The mean repulsion in the lowest ⁴D level of Fe²³⁺, from bounds on energies

Fe²³⁺ has three electrons around a clamped point nucleus of charge Z = 26. In the continuum, H = Σᵢ(pᵢ²/2 − 26/rᵢ) + Σᵢ<ⱼ 1/rᵢⱼ hartree. The sector ⁴D has spin 3/2, L = 2 and even parity, with multiplets at E₁ ≤ E₂ ≤ …. Enclose the mean of A = Σᵢ<ⱼ 1/rᵢⱼ in the exact state at E₁.

Bounds are rounded outwards (lower ones down, upper ones up), with the last percentage rounded down. Widths and that percentage come from the printed numbers.

Let E(s) be the lowest ⁴D level of H + sA. Using the exact state as a trial function for it gives E(s) ≤ E₁ + s⟨A⟩. So an upper bound on E₁ and a lower bound on E(s) confine ⟨A⟩, from below if s > 0 and from above if s < 0. With 300 Gaussians exp(−Σ aᵢⱼ rᵢ·rⱼ) times (uₓ + iu_y)(vₓ + iv_y), with u and v linear in the rᵢ, projected on ⁴D, E₁ ≤ −450.0621. That state has ⟨A⟩ = 9.7742, which isn't a bound. A separate calculation gives E₁ ≥ −450.065 and E₂ ≥ −449.437.

The free step is s = −1, where the sector begins with 1s2s3d and 1s2p3p at −460.056. It gives ⟨A⟩ ≤ 9.994. For comparison, unscreened orbitals (90.8% 1s2s3d and 9.2% 1s2p3p) have 0.3928Z = 10.213.

Smaller steps need Temple's inequality, and so a lower bound ρ on the second level of H + sA. For s > 0, A ≥ 0 lets ρ stay at −449.437. For s < 0, H + sA = (1 − |s|)H + |s|(H − A), so ρ = −449.437(1 − |s|) − 460.056|s| will do. We reoptimize the Gaussians for each s, and use the form of the inequality that weights the residual by inverse kinetic energy, in ball arithmetic. The sixth column is the width of E(s)'s enclosure divided by the size of s.
s | ρ | E(s) ≤ | E(s) ≥ | ⟨A⟩ | width per step | seconds
−0.03 | −449.756 | −450.3556 | −450.3918 | ≤ 10.99 | 1.2 | 29
−0.01 | −449.544 | −450.1599 | −450.1952 | ≤ 13.31 | 3.5 | 31
−0.003 | −449.469 | −450.0915 | −450.1266 | ≤ 21.5 | 12 | 29
−0.001 | −449.448 | −450.0719 | −450.1068 | ≤ 44.7 | 35 | 31
0.001 | −449.437 | −450.0524 | −450.0880 | ≥ −25.9 | 36 | 30
0.003 | −449.437 | −450.0328 | −450.0696 | ≥ −2.5 | 12 | 29
0.01 | −449.437 | −449.9644 | −450.0060 | ≥ 5.61 | 4.2 | 32
0.03 | −449.437 | −449.7691 | −449.8349 | ≥ 7.57 | 2.2 | 32

The best steps are 0.03 and −1, so 7.57 ≤ ⟨A⟩ ≤ 9.994, a width of 25% of 9.7742. At s = 0 the same inequality gives E₁ ≥ −450.0973, a width of only 0.035.

With −450.065 ≤ E₁ ≤ −450.0621, the virial theorem 2E₁ = ⟨A⟩ − 26⟨Σ1/rᵢ⟩ puts ⟨Σ1/rᵢ⟩ in [34.911, 35.005], against 35.39 without repulsion. By Jensen's inequality the mean distance between two electrons is at least 3/9.994 ≥ 0.300, and the trial state's is 0.404. The unscreened 10.213 is at least 2.1% too high.